Lower bounds from smaller clusters, for charges (+2, +1, −1, −2, −1) of masses (2, 2, 1.5, 1.5, 1)

Five point charges move in continuous three-dimensional space, with H = Σ pᵢ²/2mᵢ + Σᵢ<ⱼ qᵢqⱼ/rᵢⱼ and ħ = 1. Particles 1 to 5 have charges +2, +1, −1, −2, −1 and masses 2, 2, 1.5, 1.5, 1. E is the bottom of the spectrum, at zero total momentum. Labels such as 13 name groups of particles. Bound E by splitting H.

Bounds are rounded outwards (lower ones down, upper ones up), with each ν in the sums over pairs rounded down. Gaps, and percentages of them, come from the printed numbers.

If H is split into pieces, E is at least the sum of their ground energies. An attraction −g/r with kinetic energy νk²/2, where the momentum k is conjugate to the separation, has the ground energy −g²/(2ν). An isolated pair has ν = 1/mᵢ + 1/mⱼ:
attracting pairs | g | ν | energy alone
13 | 2 | 7/6 | −12/7
14 | 4 | 7/6 | −48/7
15 | 2 | 1.5 | −4/3
23 | 1 | 7/6 | −3/7
24 | 2 | 7/6 | −12/7
25 | 1 | 1.5 | −1/3

Drop the repulsions (12, 34, 35, 45) and divide each particle's kinetic energy equally among its attractions. Rounded down, the pairs get ν₁₃ = ν₁₄ = ν₂₃ = ν₂₄ = 0.5; ν₁₅ = ν₂₅ = 2/3, so E ≥ −½[2 × 4/0.5 + 16/0.5 + 4/(2/3) + 1/0.5 + 1/(2/3)] = −28.750. Better, particle 1 gives 0.06 to 13 and 0.94 to 14; 2 gives 0.16 to 23 and 0.84 to 24; 3 gives 0.73 to 13 and 0.27 to 23; 4 gives 0.85 to 14 and 0.15 to 24; 5 gives 0.67 to 15 and 0.33 to 25. Then ν₁₃ = 0.5166; ν₁₄ = 1.036; ν₁₅ = 0.67; ν₂₃ = 0.26; ν₂₄ = 0.52; ν₂₅ = 0.33, and E ≥ −½[4/0.5166 + 16/1.036 + 4/0.67 + 1/0.26 + 4/0.52 + 1/0.33] ≥ −21.863.

At zero total momentum p₁ can be eliminated, and any combination Σcₙpₙ with cⱼ − cᵢ = 1 (and c₁ = 0) is conjugate to the separation of i and j. A semidefinite program picks
k₁₃ = 0.315p₂ + p₃ + 0.158p₄ + 0.239p₅, ν₁₃ = 0.826
k₁₄ = 0.515p₂ + 0.367p₃ + p₄ + 0.375p₅, ν₁₄ = 1.085
k₁₅ = 0.216p₂ + 0.158p₃ + 0.107p₄ + p₅, ν₁₅ = 1.014
k₂₃ = −0.447p₂ + 0.553p₃ − 0.052p₄ − 0.07p₅, ν₂₃ = 0.46
k₂₄ = −0.755p₂ − 0.183p₃ + 0.245p₄ − 0.192p₅, ν₂₄ = 0.764
k₂₅ = −0.315p₂ − 0.044p₃ − 0.035p₄ + 0.685p₅, ν₂₅ = 0.542
To three decimals, Σνk² is 0.998p₂² + 1.165p₃² + 1.165p₄² + 1.498p₅² + 0.998p₂·p₃ + 0.997p₂·p₄ + 0.998p₂·p₅ + 0.998p₃·p₄ + 0.999p₃·p₅ + 0.999p₄·p₅, and twice the kinetic energy is p₂² + 1.167p₃² + 1.167p₄² + 1.5p₅² + p₂·p₃ + p₂·p₄ + p₂·p₅ + p₃·p₄ + p₃·p₅ + p₄·p₅. Unrounded, the latter minus the former is positive semidefinite. So E ≥ −½[4/0.826 + 16/1.085 + 4/1.014 + 1/0.46 + 4/0.764 + 1/0.542] ≥ −16.395.

A triple can also keep part of a repulsion. Each takes a positive part of the kinetic form, which fixes its three ν (rounded here, with their shares of the isolated values; the rest of each is spent in triples that lack that pair). Its energy is at least inf (hφ)/φ for its Hamiltonian h and any φ > 0 (Barta). Here log φ is a polynomial of 255 terms in compactified distances, and Bernstein expansions verify the infimum. With optimized shares:
134: potential −2/r₁₃ − 1.4/r₁₄ + 1.98/r₃₄, with ν₁₃ = 0.8236 (71%), ν₁₄ = 0.4049 (35%), ν₃₄ = 0.3292 (25%). Its pair 13 alone would have −2.428, and the triple is above −2.4521.
145: potential −1.2/r₁₄ − 2/r₁₅ + 1.96/r₄₅, with ν₁₄ = 0.3516 (30%), ν₁₅ = 0.9752 (65%), ν₄₅ = 0.4270 (26%). Its pair 15 alone would have −2.051, and the triple is above −2.0651.
234: potential −0.02/r₂₃ − 0.02/r₂₄ + 0.02/r₃₄, with ν₂₃ = 0.02015 (1.7%), ν₂₄ = 0.01727 (1.5%), ν₃₄ = 0.00103 (0.077%). Its pair 24 alone would have −0.0116, and the triple is above −0.0125.
235: potential −0.98/r₂₃ − 0.95/r₂₅ + 1/r₃₅, with ν₂₃ = 0.9145 (78%), ν₂₅ = 0.9274 (62%), ν₃₅ = 0.5292 (32%). Its pair 23 alone would have −0.5251, and the triple is above −0.5322.
245: potential −0.02/r₂₄ − 0.05/r₂₅ + 0.04/r₄₅, with ν₂₄ = 0.01378 (1.2%), ν₂₅ = 0.07315 (4.9%), ν₄₅ = 0.02344 (1.4%). Its pair 25 alone would have −0.0171, and the triple is above −0.0180.
124: potential −1.4/r₁₄ − 1.96/r₂₄ + 2/r₁₂, with ν₁₄ = 0.4096 (35%), ν₂₄ = 0.8029 (69%), ν₁₂ = 0.1783 (18%). Its pair 14 alone would have −2.393, and the triple is above −2.4150.
No attraction goes to 135, 123 or 125. So E ≥ −2.4521 − 2.0651 − 0.0125 − 0.5322 − 0.0180 − 2.4150 ≥ −7.495.

From above, the separately calculated fragments 235 + 14 give E ≤ −7.285, which 300 correlated Gaussians don't improve. Relative to that energy:
pieces | E ≥ | gap | seconds
pairs, equal shares | −28.750 | 295% | –
pairs, tuned shares | −21.863 | 200% | –
pairs, mixed momenta | −16.395 | 125% | 0.05
triples | −7.495 | 2.9% | 140
Thus −7.495 ≤ E ≤ −7.285, from the row for triples. Triples close 98% of the gap that pairs leave.

The rest is uncertified. The triples' own trial energies add up to −7.429, so up to about 31% of their gap comes from bounding them, and the rest from the splitting. With the repulsions dropped, the best triples would give about −16.0. The last column is the loss, relative to |E|, of the best splitting without that triple and its copies.
triple | loss without it
134 | 27%
145 | 22%
234 | under 0.5%
235 | 6.4%
245 | under 0.5%
124 | 29%